Delsarte–Yudin and Cohn–Woo three-point bounds for 20 particles on the sphere S² with the Yukawa repulsion exp(−3r)/r

N = 20 classical particles lie on the unit sphere in ℝ³, and r is the chord between two. The energy E sums exp(−3r)/r over all 190 pairs, and E₀ is its minimum.

Bounds are rounded outwards (lower ones down, upper ones up). The percentages that pairs and triples leave or close come from the printed bounds, and shares of the slack are rounded so that they add up.

Write exp(−3r)/r as f(t), with t = x·y = 1 − r²/2. The zonal polynomials of S² are P₁ = t, P₂ = (3t² − 1)/2, P₃ = (5t³ − 3t)/2, P₄ = (35t⁴ − 30t² + 3)/8, P₅ = (63t⁵ − 70t³ + 15t)/8, P₆ = (231t⁶ − 315t⁴ + 105t² − 5)/16, P₇ = (429t⁷ − 693t⁵ + 315t³ − 35t)/16, … By the addition theorem, each structure factor S_k = 1 + (1/10) Σ_pairs P_k(t) is a sum of squares. For h = Σ c_k P_k,
E = 200 c₀ − 10 h(1) + Σ_pairs (f − h) + 10 Σ_(k≥1) c_k S_k,
so E₀ ≥ 200 c₀ − 10 h(1) if h ≤ f and c₁, c₂, … ≥ 0.

Where should h touch f? The uniform moments are ⟨t^j⟩ = 0, 1/3, 0, 1/5, 0, 1/7, 0, … If S₁ to S_m vanished, a particle's 19 partners would have Σ t^j = 20⟨t^j⟩ − 1 = −1, 17/3, −1, 3, −1, 13/7, −1, … up to j = m. Rule m, the Gauss or Radau quadrature for these sums, puts w partners at each root t of a polynomial. As f's derivatives are nonnegative, its Hermite interpolant there is an h ≤ f. Each has c_k ≥ 0, and proves E₀ ≥ 10 Σ w f. The last column is the rule's own 1 + Σ w P_(m+1)(t), which no real configuration can make negative. All entries are calculated from the unrounded t and w.
m | polynomial | t (w) | f(t) | lower bound | S_(m+1)
1 | 19t + 1 | −1/19 (19) | 0.008870 | 1.68 | −8.4
2 | (t + 1)(27t − 7) | −1 (4.71), 7/27 (14.29) | 0.001239, 0.02132 | 3.10 | −8.6
3 | 24t² + 3t − 7 | −0.606 (9.33), 0.481 (9.67) | 0.002579, 0.04621 | 4.71 | −5.3
4 | (t + 1)(35t² − 8t − 7) | −1 (2.04), −0.347 (9.46), 0.576 (7.5) | 0.001239, 0.004426, 0.06851 | 5.585 | −4.8
5 | 55t³ + 15t² − 27t − 3 | −0.801 (4.92), −0.107 (8.09), 0.635 (5.99) | 0.001775, 0.007736, 0.09029 | 6.124 | −2.4
6 | (t + 1)(7t³ − 3t) | −1 (1), −0.655 (5.44), 0 (7.11), 0.655 (5.44) | 0.001239, 0.002344, 0.01016, 0.09944 | 6.2764 | 0
The rule for m = 7 is the same. Rule 6 has S₈ = 7.3, S₉ = 0, S₁₀ = −0.81, S₁₁ = 0, S₁₂ = 1.1. Imposing S_k ≥ 0 up to k = 22 gives 6.2884.

For an explicit h of degree 6, round the nodes to −1, −0.65, −0.65, 0, 0, 0.65, 0.65 (doubled where h is tangent). Calculated unrounded and shown to 6 decimals, f's divided differences are
order 0: 0.001239, 0.002366, 0.002366, 0.010161, 0.010161, 0.097136, 0.097136
order 1: 0.003218, 0.004623, 0.011993, 0.026635, 0.133808, 0.487065
order 2: 0.004016, 0.011337, 0.022526, 0.164882, 0.543473
order 3: 0.007321, 0.017214, 0.109504, 0.582447
order 4: 0.009893, 0.070993, 0.363802
order 5: 0.03703, 0.225238
order 6: 0.114066
h = 0.001239 + 0.003218(t + 1) + 0.004016(t + 1)(t + 0.65) + 0.007321(t + 1)(t + 0.65)² + 0.009893(t + 1)(t + 0.65)²t + 0.03703(t + 1)(t + 0.65)²t² + 0.114066(t + 1)(t + 0.65)²t²(t − 0.65)
= 0.010161 + 0.026635t + 0.022215t² + 0.014341t³ + 0.121012t⁴ + 0.225238t⁵ + 0.114066t⁶
= 0.058063 + 0.13177 P₁ + 0.138277 P₂ + 0.105842 P₃ + 0.063213 P₄ + 0.028602 P₅ + 0.007901 P₆.
Here f − h = (t + 1)(t + 0.65)²t²(t − 0.65)² f⁽⁷⁾(ξ)/5040 ≥ 0, h(1) = 0.533668 and E₀ ≥ 6.275.

Could real particles follow rule 6? Call its shells A, B, C, D. The polynomials ℓ_a = Σ ℓ_ak P_k that are 1 on shell a and 0 on the others are −0.3 P₁ − 0.7 P₃, 0.3889 − 0.1846 P₁ + 0.7778 P₂ + 1.3513 P₃, 0.2222 − 0.4 P₁ − 1.5556 P₂ − 0.9333 P₃, 0.3889 + 0.8846 P₁ + 0.7778 P₂ + 0.282 P₃. Sums of their products would be uniform averages, so a pair in shell c, at t, would carry 20 Σ ℓ_ak ℓ_bk P_k(t)/n_k − ℓ_a(1)δ_bc − ℓ_b(1)δ_ac triangles with the other sides a and b, where n_k = 1, 3, 5, 7 counts harmonics. The table uses the unrounded t and ℓ, and takes each triangle on one of its sides.
ab on c | Gram determinant | count
AA on A | −4 | 0
AB on A | −2.738 | 0
AC on A | −1 | 0
AD on A | −0.119 | 0
BB on A | −1.714 | 0
BC on A | −0.429 | 0
BD on A | 0 | 5.444
CC on A | 0 | 7.111
CD on A | −0.429 | 0
DD on A | −1.714 | 0
BB on B | −0.847 | 0.019
BC on B | 0.143 | 2.37
BD on B | 0.275 | 2.055
CC on B | 0.571 | 2.37
CD on B | 0.143 | 2.37
DD on B | −0.847 | 0.019
CC on C | 1 | 1.481
CD on C | 0.571 | 1.815
DD on C | 0.143 | 1.815
DD on D | 0.275 | 2.055
The count is positive, although a negative determinant forbids the triangle, for BB on B and DD on B.

For three distinct particles x, y, z let u = x·y, v = x·z, p = y·z − uv and q = (1 − u²)(1 − v²). The zonal polynomials of the azimuths about x become Q₀ = 1, Q₁ = p, Q₂ = 2p² − q, Q₃ = 4p³ − 3pq, Q₄ = 8p⁴ − 8p²q + q², Q₅ = 16p⁵ − 20p³q + 5pq², … Averaged over triples, M_k[i, j] = 18⟨u^i v^j Q_k⟩ + ⟨u^(i+j) (1 − u²)^k⟩ is positive semidefinite, by the same addition theorem, and the Gram determinant requires q ≥ p². A semidefinite program adds this up to total degree D, and interval arithmetic verifies its bound.
D | moments | nearest shells t (w) with w > 0.06, uncertified | lower bound | seconds
12 | 101 | …, −1 (0.7), −0.67 (5.2), −0.12 (2.8), 0.06 (4.6), 0.66 (5.4) | no gain | 1.7
14 | 146 | …, −0.24 (1.1), −0.01 (4.9), 0.16 (1.5), 0.55 (0.2), 0.66 (5.1) | 6.3053 | 2.2
16 | 203 | …, −0.12 (3.2), 0.09 (3.9), 0.47 (0.3), 0.66 (4.4), 0.7 (0.6) | 6.3269 | 7.0

The best of 1000 numerical descents has, numerically, the point group D3h, 4 kinds of site (6 + 6 + 6 + 2) and the Delaunay coordinations 5 (×12), 6 (×8), with t from −1 to 0.689. Its verified energy gives 6.3269 ≤ E₀ ≤ 6.3686. Pairs alone leave 1.3% of the upper bound. Triples close 0% of that at D = 12, 21.1% at D = 14 and 48.0% at D = 16, leaving 0.65%.

At D = 16 the gain over pairs (uncertified) falls to 94% without M₀, 48% without M₁, 64% without M₂, 57% without M₃, 64% without M₄ and 59% without M₅. It stays above 95% without q ≥ p². These tests don't cover the other constraints. S₁ to S₁₀ are 0, 0.00070, 0.00014, 0.00082, 0.00019, 0.072, 0.72, 5.4, 0.70, 0.14 in the relaxed optimum (where 0 means under 10⁻⁴) and 0, 5.6×10⁻⁵, 0.0029, 0.0082, 1.2×10⁻⁵, 0.20, 0.76, 5.1, 0.64, 0.14 in the trial. On the trial, the certificate's slack comes from penalized triangles (67%), M₁ (7%), M₂ (6%) and smaller terms (20%). No pair's slack can exceed the gap, so interval bounds on it show that a ground state has every r ≥ 0.44.